A ground-state bootstrap for the chain with the chiral three-spin term XXZ in a field

Each site n ∈ ℤ has a spin ½, with Pauli matrices Xₙ, Yₙ, Zₙ, and

H = Σₙ [XₙXₙ₊₁Zₙ₊₂ − Zₙ].

Without a trial state, bound ⟨YₙYₙ₊₂⟩ and the energy per site, e, in every translation-invariant ground state.

Bounds are rounded outwards (lower ones down, upper ones up). Widths and percentages come from the printed bounds.

A ground state is stationary and no local operator A can lower its energy, so ⟨[H, A]⟩ = 0 and ⟨A†[H, A]⟩ ≥ 0. Here

[H, Xₙ] = 2i(−Yₙ + Xₙ₋₂Xₙ₋₁Yₙ),
[H, Yₙ] = 2i(Xₙ − Xₙ₋₂Xₙ₋₁Xₙ + Xₙ₋₁ZₙZₙ₊₁ + ZₙXₙ₊₁Zₙ₊₂),
[H, Zₙ] = 2i(−Xₙ₋₁YₙZₙ₊₁ − YₙXₙ₊₁Zₙ₊₂).

A semidefinite program over locally translation-invariant density matrices on four spins gives only ⟨YₙYₙ₊₂⟩ ≥ −1. Each line adds one equation, or the real part of one inequality, rescaled and with its strings translated to the origin. It was picked for its gain and brevity, from up to 12 violated ones tried at that step. Its value at the previous optimum and the program's new bound follow.
- A = Z₁X₂ + iZ₁Y₂: ⟨Z₁ − X₁X₂Z₃⟩ ≥ 1 (was 0.00), and now ⟨YₙYₙ₊₂⟩ ≥ −0.455.
- A = Z₁Y₂X₄: ⟨Z₁X₂X₄ − Z₁Y₂Y₄⟩ = 0 (was 0.59), and now ⟨YₙYₙ₊₂⟩ ≥ −0.366.
- A = X₁Y₂: ⟨X₁X₂ − Y₁Y₂ + Z₁Z₂ − X₁X₃ + X₁X₂Y₃Y₄ + X₁Z₂X₃Z₄⟩ = 0 (was −0.12), and now ⟨YₙYₙ₊₂⟩ ≥ −0.361.
- A = Y₁X₂: ⟨X₁X₂ − Y₁Y₂ + Z₁Z₃ − X₁X₂X₃X₄⟩ = 0 (was 0.16), and now ⟨YₙYₙ₊₂⟩ ≥ −0.354.

Starting afresh from ⟨YₙYₙ₊₂⟩ ≤ 1:
- A = Z₁X₂ + iZ₁Y₂: ⟨Z₁ − X₁X₂Z₃⟩ ≥ 1 (was 0.00), and now ⟨YₙYₙ₊₂⟩ ≤ 0.673.
- A = Z₁Y₂X₄: ⟨Z₁X₂X₄ − Z₁Y₂Y₄⟩ = 0 (was −0.69), and now ⟨YₙYₙ₊₂⟩ ≤ 0.586.
- A = Z₁Y₂X₃: ⟨Y₁Z₂Y₃ + Z₁X₂X₃ − Z₁Y₂Y₃ + Z₁Z₂Z₄⟩ = 0 (was −0.17), and now ⟨YₙYₙ₊₂⟩ ≤ 0.570.
- A = Y₁X₂: ⟨X₁X₂ − Y₁Y₂ + Z₁Z₃ − X₁X₂X₃X₄⟩ = 0 (was 0.44), and now ⟨YₙYₙ₊₂⟩ ≤ 0.537.

Starting afresh from e ≤ 1.225:
- A = X₁X₂ + 2iY₁X₂ − Y₁Y₂: ⟨8Z₁ + 2X₁X₂ − 4Z₁Z₂ − 6X₁X₂Z₃ − X₁X₂Z₄ + 2X₁X₂Z₃Z₄⟩ ≥ 4 (was −14.06), and now e ≤ 0.001.
- A = X₂ + 2Z₁X₂ + 2iZ₁Y₂: ⟨5Z₁ + 4Z₁Z₂ − 9X₁X₂Z₃⟩ ≥ 8 (was −4.00), and now e ≤ −0.800.
- A = Z₁X₂ + iZ₁Y₂: ⟨Z₁ − X₁X₂Z₃⟩ ≥ 1 (was 0.80), and now e ≤ −0.999.

The state may be averaged over complex conjugation and over the Pauli strings that commute with H, which settles many equations. With the remaining ones that fit the window (for single strings A within it), and the inequalities of all A on k adjacent spins, the bounds are as follows. Widths are those of e, relative to the estimate |e| ≈ 1.20111 from the trial state below.

spins | k | equations | ⟨YₙYₙ₊₂⟩ | e | width / |e| | time
3 | 1 | 0 | −1 to 1 | −1.334 to 0.001 | 111% | 0.07 s
4 | 2 | 4 | −0.262 to 0.419 | −1.225 to −1.000 | 19% | 0.09 s
5 | 3 | 18 | 0.055 to 0.079 | −1.202 to −1.188 | 1.2% | 0.6 s
6 | 3 | 77 | 0.060 to 0.075 | −1.202 to −1.190 | 1.0% | 7 s

A matrix-product state of bond dimension 32 has ⟨YₙYₙ₊₂⟩ = 0.0682 and proves e ≤ −1.20111. On six spins:

conditions | ⟨YₙYₙ₊₂⟩
equations only | −0.614 to 0.848
equations, k = 1 | −0.353 to 0.273
equations, k = 2 | −0.067 to 0.173
equations, k = 3 | 0.060 to 0.075
e ≤ −1.20111 only | 0.058 to 0.085
equations, k = 3, e ≤ −1.20111 | 0.0673 to 0.0720

The interval from commutators, of width 0.015, is 1.8 times narrower than the one from the trial energy, of width 0.027. Without a trial state, the best bounds are 0.060 ≤ ⟨YₙYₙ₊₂⟩ ≤ 0.075 and −1.202 ≤ e ≤ −1.190. They come from the first table's row for six spins. The programs' certificates are not printed.